Anticommutation bounds for the Γ model on a pair of 8-rings joined by one bond

With Pauli matrices X, Y, Z on 16 sites, H is the sum of
YᵢZⱼ + ZᵢYⱼ on i–j = 1–9, 3–4, 11–12, 13–14
XᵢZⱼ + ZᵢXⱼ on i–j = 1–8, 2–3, 4–5, 6–7, 9–16, 10–11, 14–15
XᵢYⱼ + YᵢXⱼ on i–j = 1–2, 5–6, 7–8, 9–10, 12–13, 15–16
Bound its lowest eigenvalue E₀.

Bounds, including those on the stars' eigenvalues, are rounded outwards (lower ones down, upper ones up). Percentages come from the printed bounds.

The 34 terms alone give E₀ ≥ −34×1 = −34. If strings P anticommute in pairs, (Σ cP)² = Σ c². Split H into such groups, and add up their minima:
  Y₁Z₉ + Z₁X₈ + X₁Y₂ ≥ −√3
  Z₁Y₉ + Z₉X₁₆ + X₉Y₁₀ ≥ −√3
  Y₃Z₄ + X₂Z₃ ≥ −√2
  Z₃Y₄ + Z₄X₅ ≥ −√2
  Y₁₁Z₁₂ + X₁₀Z₁₁ ≥ −√2
  Z₁₁Y₁₂ + X₁₂Y₁₃ ≥ −√2
  Y₁₃Z₁₄ + X₁₄Z₁₅ ≥ −√2
  Z₁₃Y₁₄ + Y₁₂X₁₃ ≥ −√2
  X₁Z₈ + Y₇X₈ ≥ −√2
  Z₂X₃ + Y₁X₂ ≥ −√2
  X₄Z₅ + Y₅X₆ ≥ −√2
  X₆Z₇ + X₇Y₈ ≥ −√2
  Z₆X₇ + X₅Y₆ ≥ −√2
  X₉Z₁₆ + X₁₅Y₁₆ ≥ −√2
  Z₁₀X₁₁ + Y₉X₁₀ ≥ −√2
  Z₁₄X₁₅ + Y₁₅X₁₆ ≥ −√2
So E₀ ≥ −2×√3 − 14×√2 ≥ −23.264.

Halving some terms between two groups does better:
  0.5Y₁Z₉ + Z₁X₈ + X₁Y₂ ≥ −1.5
  0.5Y₁Z₉ + X₉Z₁₆ + Y₉X₁₀ ≥ −1.5
  0.5Z₁Y₉ + X₁Z₈ + Y₁X₂ ≥ −1.5
  0.5Z₁Y₉ + Z₉X₁₆ + X₉Y₁₀ ≥ −1.5
  Y₃Z₄ + X₂Z₃ ≥ −√2
  Z₃Y₄ + Z₂X₃ ≥ −√2
  Y₁₁Z₁₂ + X₁₀Z₁₁ ≥ −√2
  Z₁₁Y₁₂ + Z₁₀X₁₁ ≥ −√2
  Y₁₃Z₁₄ + Y₁₂X₁₃ ≥ −√2
  Z₁₃Y₁₄ + X₁₂Y₁₃ ≥ −√2
  X₄Z₅ + X₅Y₆ ≥ −√2
  Z₄X₅ + Y₅X₆ ≥ −√2
  X₆Z₇ + X₇Y₈ ≥ −√2
  Z₆X₇ + Y₇X₈ ≥ −√2
  X₁₄Z₁₅ + X₁₅Y₁₆ ≥ −√2
  Z₁₄X₁₅ + Y₁₅X₁₆ ≥ −√2
So E₀ ≥ −4×1.5 − 12×√2 ≥ −22.971.

Or split H into stars, each with half of each of one site's bonds. Their lowest eigenvalues are at least −1.708 for {1,9} and −1.367 for {2…8,10…16}, so E₀ ≥ −22.554.

From above, take a stabilizer state with Y₁₁Z₁₂ = Z₁₁Y₁₂ = Y₁₃Z₁₄ = Z₁₃Y₁₄ = X₁Z₈ = Z₁X₈ = X₂Z₃ = Z₂X₃ = X₄Z₅ = Z₄X₅ = X₆Z₇ = Z₆X₇ = X₉Y₁₀ = Y₉X₁₀ = X₁₅Y₁₆ = Y₁₅X₁₆ = −1. The other 18 terms average 0, as each anticommutes with one of these (Y₁Z₉ with X₁Z₈, Z₁Y₉ with X₁Z₈, Y₃Z₄ with X₂Z₃, Z₃Y₄ with Z₂X₃, X₉Z₁₆ with Y₉X₁₀, Z₉X₁₆ with X₉Y₁₀, X₁₀Z₁₁ with Y₁₁Z₁₂, Z₁₀X₁₁ with Y₁₁Z₁₂, …). So E₀ ≤ −16×1 = −16.

A Lanczos vector on 65,536 states certifies E₀ ≤ −19.77347. Relative to that upper bound, the groups are 16% off, the stars 14% and the stabilizer state 19%. A moment bound minimizes ⟨H⟩ requiring only ⟨O†O⟩ ≥ 0, for O in the span of 1 and:
  the 48 single Paulis (1080 moments after symmetry, 0.3 s): no gain over −34
  the 34 terms, knowing only which anticommute (Lovász): E₀ ≥ −22.971, 16% off
  the terms, with their true products (535 moments, 0.1 s): E₀ ≥ −22.971, 16% off

Uncertified means of each type of term:
term | Lovász | last relaxation | a ground state
YZ | −0.613 | −0.613 | −0.546
ZY | −0.613 | −0.613 | −0.553
XZ | −0.696 | −0.696 | −0.575
ZX | −0.696 | −0.696 | −0.593
XY | −0.694 | −0.694 | −0.592
YX | −0.694 | −0.694 | −0.608